¹⁰⁶Zr in the d5/2–s1/2–d3/2–g7/2 shell model with a surface delta force

¹⁰⁶Zr is modelled as 16 neutrons outside an inert ⁹⁰Zr core, in the finite basis of the orbits 1d5/2, 2s1/2, 1d3/2 and 0g7/2 at ε = 0, 1.2, 2 and 2.2 MeV. They interact only through the surface delta force −4πA δ(Ω₁₂), with all radial integrals set to 1 and A = 0.25 MeV. Bound the ground-state energy E, the lowest of 565 levels.

After allowing for any numerical error, bounds are rounded outwards (lower ones down, upper ones up). Gaps come from the printed numbers, and each set of other percentages is rounded to sum to 100%, counting any unlisted rest.

Some diagonal elements of the interaction V, in MeV:
s1/2–s1/2, J = 0: −0.25
s1/2–d3/2, J = 1, 2: 0, −0.20
s1/2–g7/2, J = 3, 4: 0, −0.22
d3/2–d3/2, J = 0, 2: −0.50, −0.10
d3/2–g7/2, J = 2…5: −0.51, 0, −0.16, 0
g7/2–g7/2, J = 0, 2, 4, 6: −1.00, −0.24, −0.12, −0.06
Between J = 0 pairs in d5/2, s1/2, d3/2, g7/2, V ≈ [−0.75, −0.43, −0.61, −0.87; −0.43, −0.25, −0.35, −0.50; −0.61, −0.35, −0.50, −0.71; −0.87, −0.50, −0.71, −1.00].

Average over all determinants of (d5/2)⁶ (s1/2)² (d3/2)⁴ (g7/2)⁴. Pair counts times means of the unrounded V are 15·(−0.1500) for d5/2–d5/2, 12·(−0.1250) for d5/2–s1/2, 24·(−0.1250) for d5/2–d3/2, 24·(−0.1250) for d5/2–g7/2, 1·(−0.2500) for s1/2–s1/2, 8·(−0.1250) for s1/2–d3/2, 8·(−0.1250) for s1/2–g7/2, 6·(−0.1667) for d3/2–d3/2, 16·(−0.1250) for d3/2–g7/2 and 6·(−0.1429) for g7/2–g7/2. With Σε = 19.2, this centroid gives E ≤ 3.35.

H is the sum over 120 pairs of V + (ε₁ + ε₂)/15, whose lowest eigenvalues are at least −2.321 (J = 0), −1.478 (J = 2), −0.803 (J = 4), −0.246 (J = 6), 0.015 (J = 4), 0.018 (J = 2), 0.079 (J = 0) and 0.079 (J = 3). So E ≥ 120·(−2.321) ≥ −278.52. By Yang's bound one pair state holds at most 16·6/(2·20) = 12/5 pairs, so filling the multiplets gives E ≥ (12/5)·(−2.321) + 12·(−1.478) + (108/5)·(−0.803) + (156/5)·(−0.246) + (108/5)·0.015 + 12·0.018 + (12/5)·0.079 + (84/5)·0.079 ≥ −46.27.

Minimizing ⟨H⟩ over two-body density matrices that obey necessary conditions gives a lower bound. Coupled to good angular momentum, the matrix has 94 entries. D, Q and G require ⟨O†O⟩ ≥ 0 for O = aa, a†a† and a†a, and T1 and T2 require ⟨O†O + OO†⟩ ≥ 0 for a†a†a† and a†a†a, in blocks labelled by the rank of O. Where a row's optimum clearly violates a block not yet imposed, one is named.
conditions | blocks, largest size | E ≥ | gap | violated eigenvalue | time
D | 7, 8 | −278.4103 | 10846% | G(1): −13 | 20 ms
DQ | 14, 8 | −8.4103 | 357% | G(1): −0.54 | 30 ms
DG | 15, 13 | 0.5791 | 7.6% | Q(0): −0.17 | 60 ms
DQG | 22, 13 | 0.7506 | 0.99% | T2(5/2): −0.021 | 0.1 s
+T1 | 31, 28 | 0.7506 | 0.99% | T2(5/2): −0.021 | 0.2 s
+T2 | 41, 89 | 0.7693 | 0.26% | – | 2 s
From above, Hartree–Fock (70 ms) gives 2.3569, seniority 0 (9 states, 5 ms) gives 0.7809 and diagonalization (565 states, 40 ms) gives 0.7760. So 0.7693 ≤ E ≤ 0.7760 MeV, with the lower bound from the +T2 row, whose own certificate isn't printed. Gaps to that upper bound are shares of 2.5740 MeV, the trial state's gain below the centroid.

In the trial state, the DQG certificate's squares make up its gap of 0.0254 MeV (Q 79%, G 21%). Of its 8 G blocks, these matter most. Listed, from unrounded values, are the lowest eigenvalue at the DQ optimum, the MeV lost if the block is dropped, its squares' value in the trial state, and the main transitions in its leading square.
block | eigenvalue | loss | value | transitions
(3) | −0.54 | 0.55 | 0.002 | 41% s1/2→d5/2, 38% d5/2→d5/2, 14% d5/2→s1/2
(1) | −0.54 | 0.54 | 0.002 | 95% d5/2→d5/2
(5) | −0.54 | 0.20 | <0.001 | 39% g7/2→d3/2, 29% g7/2→g7/2, 25% d3/2→g7/2
(4) | −0.51 | 0.0061 | <0.001 | 40% g7/2→d5/2, 24% d3/2→d5/2, 21% g7/2→s1/2
(2) | −0.51 | 0.0056 | <0.001 | 36% g7/2→d5/2, 18% d3/2→d5/2, 14% g7/2→d3/2

The orbits' occupations (uncertified), and the number of pairs in the fullest J = 0 state, with I the total spin:
optimum | d5/2 | s1/2 | d3/2 | g7/2 | pairs | ⟨I²⟩
DQ | 5.44 | 1.69 | 3.04 | 5.83 | 6.54 | −85.8
DQG | 5.83 | 1.85 | 3.06 | 5.26 | 2.14 | 0.01
+T1 | 5.83 | 1.85 | 3.06 | 5.26 | 2.14 | 0.01
+T2 | 5.84 | 1.85 | 3.04 | 5.28 | 2.14 | 0.1
Hartree–Fock | 5.98 | 1.94 | 2.95 | 5.13 | 0.99 | 15.5
seniority 0 | 5.83 | 1.84 | 3.04 | 5.29 | 2.15 | 0
diagonalization | 5.83 | 1.84 | 3.04 | 5.28 | 2.15 | 0

The lowest level of each of these spins, with the same H, has these two lower bounds and upper bound:
I | DQG | +T2 | E ≤
0 | 0.75 | 0.77 | 0.78
2 | 0.82 | 0.91 | 1.56
4 | 1.02 | 1.32 | 2.18
6 | 1.41 | 2.03 | 2.49
8 | 2.29 | 3.08 | 3.37
10 | 4.22 | 5.36 | 5.41
Above the I = 0 level, I = 2 lies at 0.13 to 0.79, I = 4 lies at 0.54 to 1.41 and I = 6 lies at 1.25 to 1.72 MeV, and I = 8 and 10 lie above it too.